Lehmann's bounds on four ¹Σ⁺ levels of BeH₂⁴⁺ (line with spacings R and 3R/2, R = 1.25 bohr)

Two electrons move in the continuum around fixed nuclei: H(1), H(2) and Be lie on a line in that order, with spacings R and 3R/2, where R = 1.25. In atomic units Ĥ = h₁ + h₂ + 1/r₁₂, with h = −∇²/2 − 1/r_H(1) − 1/r_H(2) − 4/r_Be. Energies omit the nuclear repulsion, 1/1.25 + 4/1.875 + 4/3.125 ≈ 4.213. The point group is C∞v, of whose rotations about the z axis only multiples of 45° are used to sort the states. In the sector ¹Σ⁺ (totally symmetric), the levels are E₀ ≤ E₁ ≤ …, with each multiplet counted once. Enclose the lowest few together.

Energy bounds are rounded outwards (lower ones and ρ down, upper ones up), and certified gaps are rounded up. Heights above E₀ and their percentages come from the printed bounds.

The states of h below −0.85 are counted by the eigenvalues above 1 of its Birman–Schwinger kernel. Expanding that in 1950 Sturmians, with a bound on the rest, shows that eigenvalue number 31 is at most 0.984, so there are only 30: 10×σ + 6×π + 3×δ + φ. Gaussian orbitals |i⟩ approximate those, and 7×σ + 3×π + δ more allow for correlation. Bounds on their residuals prove h ≥ Σ eᵢ|i⟩⟨i| − 0.85(1 − P), where P projects on all 45. These are the main ones used below, with their radius about the centre of charge, their mean inverse distance from each kind of centre (which shows where they sit) and their e:

orbital | √⟨r²⟩ | ⟨1/r_H(1)⟩ | ⟨1/r_H(2)⟩ | ⟨1/r_Be⟩ | e
1σ | 0.933 | 0.32 | 0.54 | 4.00 | −8.865
2σ | 1.25 | 0.60 | 1.19 | 0.80 | −3.401
3σ | 1.97 | 0.26 | 0.39 | 1.04 | −2.637
4σ | 1.9 | 0.98 | 0.88 | 0.67 | −2.498
5σ | 2.6 | 0.56 | 0.72 | 0.47 | −1.722
6σ | 2.7 | 0.65 | 0.53 | 0.53 | −1.479
7σ | 3.7 | 0.20 | 0.26 | 0.49 | −1.329

Without repulsion a configuration has its bare energy, the sum of its e. A state with an electron outside P is only known to lie above −8.865 − 0.85 = −9.715, a ceiling on every bound from these orbitals. Bazley's projection restores part of the repulsion: by Cauchy–Schwarz, 1/r₁₂ is at least the operator that is (Q r₁₂ Q)⁻¹ on a set Q of configurations and 0 elsewhere, so that replacement lowers every level.

Alone in Q, a configuration is lifted by 1/⟨r₁₂⟩, which is less than its true ⟨1/r₁₂⟩, while the others stay at their bare energies. The lowest few are:

sector | configuration | bare | ⟨r₁₂⟩ | bare + 1/⟨r₁₂⟩ | ⟨1/r₁₂⟩
¹Σ⁺ | (1σ)² | −8.865 − 8.865 = −17.730 | 0.5466 | −15.90 | 2.50
¹Σ⁺ | 1σ 2σ | −8.865 − 3.401 = −12.266 | 1.659 | −11.66 | 0.801
¹Σ⁺ | 1σ 3σ | −8.865 − 2.637 = −11.502 | 1.388 | −10.78 | 1.01
¹Σ⁺ | 1σ 4σ | −8.865 − 2.498 = −11.363 | 2.290 | −10.93 | 0.666
¹Σ⁺ | 1σ 5σ | −8.865 − 1.722 = −10.587 | 2.690 | −10.22 | 0.472
¹Σ⁺ | 1σ 6σ | −8.865 − 1.479 = −10.344 | 2.914 | −10.00 | 0.519
¹Σ⁺ | 1σ 7σ | −8.865 − 1.329 = −10.194 | 2.956 | −9.86 | 0.479

That projection supplies a ρ ≤ Eₙ. Take the lowest n Ritz functions ψ of K correlated Gaussians, with upper bounds λ and residuals r = (Ĥ − λ)ψ. If their matrix of (Ĥ − x)(Ĥ − ρ) has k negative eigenvalues, then at least k levels lie between x and ρ, so Eₙ₋ₖ > x. That is Lehmann's bound. Even with half its kinetic energy, h is certified to stay above −18.5. So with T the electrons' kinetic energy and any s > 0, Ĥ + c ≥ (T + s)/2 for c = 37 + s/2. Dividing the product by Ĥ + c gives a weighted bound, in which (ρ + c)μ takes the place of ‖r‖² when x is near λ, for a certified μ ≥ 2⟨r|(T + s)⁻¹|r⟩. For comparison, "one by one" estimates the gap from applying that to single functions from the top down, each taking as its ρ the better of the result for the level above and Bazley's bound on it.

¹Σ⁺ has 17·18/2 (σ⊗σ) + 9·10/2 (π⊗π) + 4·5/2 (δ⊗δ) + 1·2/2 (φ⊗φ) = 209 configurations. With Q made from the lowest orbitals:

orbitals | size of Q | E₀ ≥ | E₁ ≥ | E₂ ≥ | E₃ ≥ | E₄ ≥
1 | 1 | −15.901 | −12.266 | −11.502 | −11.363 | −10.587
2 | 3 | −15.888 | −11.655 | −11.502 | −11.363 | −10.587
4 | 4 | −15.884 | −11.654 | −11.502 | −11.363 | −10.587
5 | 7 | −15.853 | −11.652 | −11.363 | −10.753 | −10.587
8 | 13 | −15.840 | −11.630 | −10.846 | −10.745 | −10.587
12 | 25 | −15.830 | −11.622 | −10.816 | −10.738 | −10.194
18 | 47 | −15.821 | −11.620 | −10.811 | −10.716 | −10.176
30 | 83 | −15.816 | −11.618 | −10.806 | −10.715 | −10.168
36 | 140 | −15.763 | −11.608 | −10.785 | −10.682 | −10.153
45 | 209 | −15.536 | −11.591 | −10.751 | −10.637 | −10.148

Take n = 4, ρ = −10.148, s = 10 and c = 42. In brackets is each Ritz value's gap to its weighted lower bound, with both rounded outwards:

K | λ₀ | λ₁ | λ₂ | λ₃ | seconds
8 | −15.062 (20.779) | −11.235 (22.153) | −10.372 (11.647) | −10.277 (8.271) | 0.2
16 | −15.319 (5.116) | −11.474 (7.652) | −10.590 (5.322) | −10.508 (4.406) | 0.3
32 | −15.358 (0.134) | −11.554 (1.708) | −10.692 (1.624) | −10.589 (1.354) | 0.8
64 | −15.365 (0.017) | −11.568 (0.122) | −10.719 (0.333) | −10.604 (0.196) | 2.5
128 | −15.3665 (0.0018) | −11.570 (0.014) | −10.721 (0.035) | −10.606 (0.025) | 8.4
256 | −15.36664 (0.00020) | −11.5711 (0.0013) | −10.7221 (0.0043) | −10.6062 (0.0036) | 29

At K = 256, the certified gaps compare with the estimates from the matrix's diagonal alone:

level | ‖r‖²/(ρ − λ) | unweighted gap | μ(ρ + c)/(ρ − λ) | weighted gap | one by one
E₀ | 1.95/5.21864 ≈ 0.37 | 0.67 | 3.15×10⁻⁵·31.852/5.21864 ≈ 0.00019 | 0.00020 | 0.00025
E₁ | 2.42/1.4231 ≈ 1.7 | 4.2 | 5.20×10⁻⁵·31.852/1.4231 ≈ 0.0012 | 0.0013 | 0.0020
E₂ | 2.55/0.5741 ≈ 4.4 | 4.5 | 7.68×10⁻⁵·31.852/0.5741 ≈ 0.0043 | 0.0043 | 0.021
E₃ | 2.47/0.4582 ≈ 5.4 | 2.7 | 5.06×10⁻⁵·31.852/0.4582 ≈ 0.0035 | 0.0036 | 0.0035

Unweighted, λ − ‖r‖²/(ρ − λ) is lower for the top function (about −16.01) than for the first (−15.74), and counting down from ρ gives the lowest bound to E₀.

level | leading configurations (uncertified) | best enclosure | height above E₀
E₀ | (1σ)² 98% | [−15.36684, −15.36664] | —
E₁ | 1σ 2σ 90%, 1σ 4σ 9% | [−11.5724, −11.5711] | [3.79424, 3.79574] (±0.020%)
E₂ | 1σ 4σ 81%, 1σ 6σ 7% | [−10.7264, −10.7221] | [4.64024, 4.64474] (±0.048%)
E₃ | 1σ 3σ 88%, 1σ 7σ 5% | [−10.6098, −10.6062] | [4.75684, 4.76064] (±0.040%)